Bounds on the magnetization curve of the spin-1 Heisenberg antiferromagnet on the columnar dimer cubic lattice, J = (1/3, 1, 1/2)

Spins 1 sit on the infinite columnar dimer cubic lattice. Its 3D cell has two sites (A1, A2), and A2(−1,0,0) is A2 shifted by (−1,0,0) cells. Each cell's six bonds form three symmetry classes:
class 1, J₁ = 1/3: A1–A2 (making dimers)
class 2, J₂ = 1: A1–A2(−1,0,0) (making dimers)
class 3, J₃ = 1/2: A1–A1(0,1,0), A1–A1(0,0,1), A2–A2(0,1,0), A2–A2(0,0,1) (making sheets)
H = Σ J Sᵢ·Sⱼ − h Σ Sᶻᵢ counts each bond once, with ħ = 1. Bound the ground-state energy per site e at every h ≥ 0, and the field h* at which all spins become polarized.

Decimal bounds and ranges are rounded outwards (lower ends down, upper ends up). Gaps and the trial energy's size come from the rounded bounds.

Let c₁, c₂, c₃ be the mean of ⟨S·S⟩ over each class, and m that of ⟨Sᶻ⟩. Then e = (1/6)c₁ + (1/2)c₂ + c₃ − hm. A piece with total spin T has Tᶻ ≤ T, so any rising line under its levels, plotted against T, is an operator inequality in Tᶻ. Averaged over the piece's symmetry copies, it holds for these means in any state. S₁, S₂, … are a piece's spins as listed, and a sum of spins shares its letter with its quantum number.

The bond A1–A2 has levels −2, −1, 1 at T = 0, 1, 2, so c₁ ≥ max[−2, 2m − 2, 4m − 3].
The bond A1–A2(−1,0,0) likewise gives c₂ ≥ max[−2, 2m − 2, 4m − 3].
The bond A1–A1(0,1,0) likewise gives c₃ ≥ max[−2, 2m − 2, 4m − 3].
(a) On the six-arm star {A1, A2, A1(0,1,0), A1(0,−1,0), A1(0,0,1), A1(0,0,−1), A2(−1,0,0)}, K = S₂+…+S₇ and T = S₁+K give S₁·K = (1/2)T(T+1) − (1/2)K(K+1) − 1. Its lowest level for each T is −2, −3, −4, −5, −6, −7, −1, 6 at T = 0, 1, 2, 3, 4, 5, 6, 7, and Tᶻ averages to 7m. So
  c₁ + c₂ + 4c₃ ≥ max[−7, 42m − 37, 49m − 43].
(b) On the square {A1, A2(−1,1,0), A1(0,1,0), A2(−1,0,0)} (opposite corners first), K = S₁+S₂, L = S₃+S₄ and T = K+L give K·L = (1/2)T(T+1) − (1/2)L(L+1) − (1/2)K(K+1). Its lowest level for each T is −6, −5, −3, 0, 4 at T = 0, 1, 2, 3, 4, and Tᶻ averages to 4m. So
  2c₂ + 2c₃ ≥ max[−6, 4m − 6, 8m − 7, 12m − 9, 16m − 12].
(c) The square {A1, A1(0,1,1), A1(0,1,0), A1(0,0,1)} (opposite corners first) has the levels of (b), and Tᶻ averages to 4m. So
  4c₃ ≥ max[−6, 4m − 6, 8m − 7, 12m − 9, 16m − 12].

Minimizing e under these, with c₁ ≤ 1, c₂ ≤ 1, c₃ ≤ 1 and |m| ≤ 1, gives a broken line:
h | optimal c₁, c₂, c₃ | optimal m | e ≥
0 to 2/3 | 1/2, −3/2, −3/2 | 0 | −13/6
2/3 to 4/3 | −3/4, −5/4, −5/4 | 1/4 | −2 − (1/4)h
4/3 to 10/3 | −11/8, −9/8, −9/8 | 5/16 | −23/12 − (5/16)h
10/3 to 31/6 | −1, −3/4, −3/4 | 1/2 | −31/24 − (1/2)h
31/6 to 20/3 | 0, 0, 0 | 3/4 | −(3/4)h
above 20/3 | 1, 1, 1 | 1 | 5/3 − h
As e is concave in h, and its slope is at least −1, only the corners need proof, each by a positive combination of the inequalities. For example:
  h = 0: e = (1/6)(c₁ + c₂ + 4c₃) + (1/3)(c₂ + c₃) ≥ −7/6 − 1 = −13/6
  h = 10/3: e = (1/6)(c₁ − 2m) + (1/2)(c₂ + c₃ − 4m) + (1/2)(c₃ − 2m) ≥ −1/3 − 7/4 − 7/8 = −71/24
  h = 20/3: e = (1/6)(c₁ − 4m) + (1/2)(c₂ − 4m) + (c₃ − 4m) ≥ −1/2 − 3/2 − 3 = −5

Trial states give upper bounds. In the cone state the spins have azimuth 0° at A1, 180° at A2, advancing by 0°, 180° and 180° per cell along the axes, and one polar angle θ. So e ≤ −(5/3) sin²θ + (5/3) cos²θ − h cos θ, which is least at cos θ = (3/20)h, up to 1.
State 1 has all spins up: c₁ = 1, c₂ = 1, c₃ = 1 and m = 1, so e ≤ 5/3 − h.

The pieces are added one at a time below. Gaps are relative to 1.666, the size of the trial energy at h = 0. The last column is what the inequalities allow once e is at most the trial energy, before that is rounded.
h | e ≥ from bonds | with (a) | with (b) | with (c) | e ≤ | gap | m over its saturated value
0 | −3.334 | −2.334 | −2.167 | −2.167 | −1.666 (cone) | 30% | ≤ 0.39
1 | −3.334 | −2.434 | −2.250 | −2.250 | −1.741 (cone) | 31% | ≤ 0.52
2 | −3.334 | −2.778 | −2.584 | −2.542 | −1.966 (cone) | 35% | ≤ 0.61
3 | −3.334 | −3.195 | −2.959 | −2.855 | −2.341 (cone) | 31% | 0.07 to 0.71
4 | −3.667 | −3.667 | −3.417 | −3.292 | −2.866 (cone) | 26% | 0.21 to 0.80
5 | −4.167 | −4.167 | −3.917 | −3.792 | −3.541 (cone) | 15% | 0.35 to 0.88
6 | −4.667 | −4.667 | −4.500 | −4.500 | −4.366 (cone) | 8.0% | 0.59 to 0.95

Above h = 20/3 the lower bound equals the polarized state's energy, so h* ≤ 20/3 < 6.667. The cone is lower than that state up to h = 20/3. So h* = 20/3 exactly.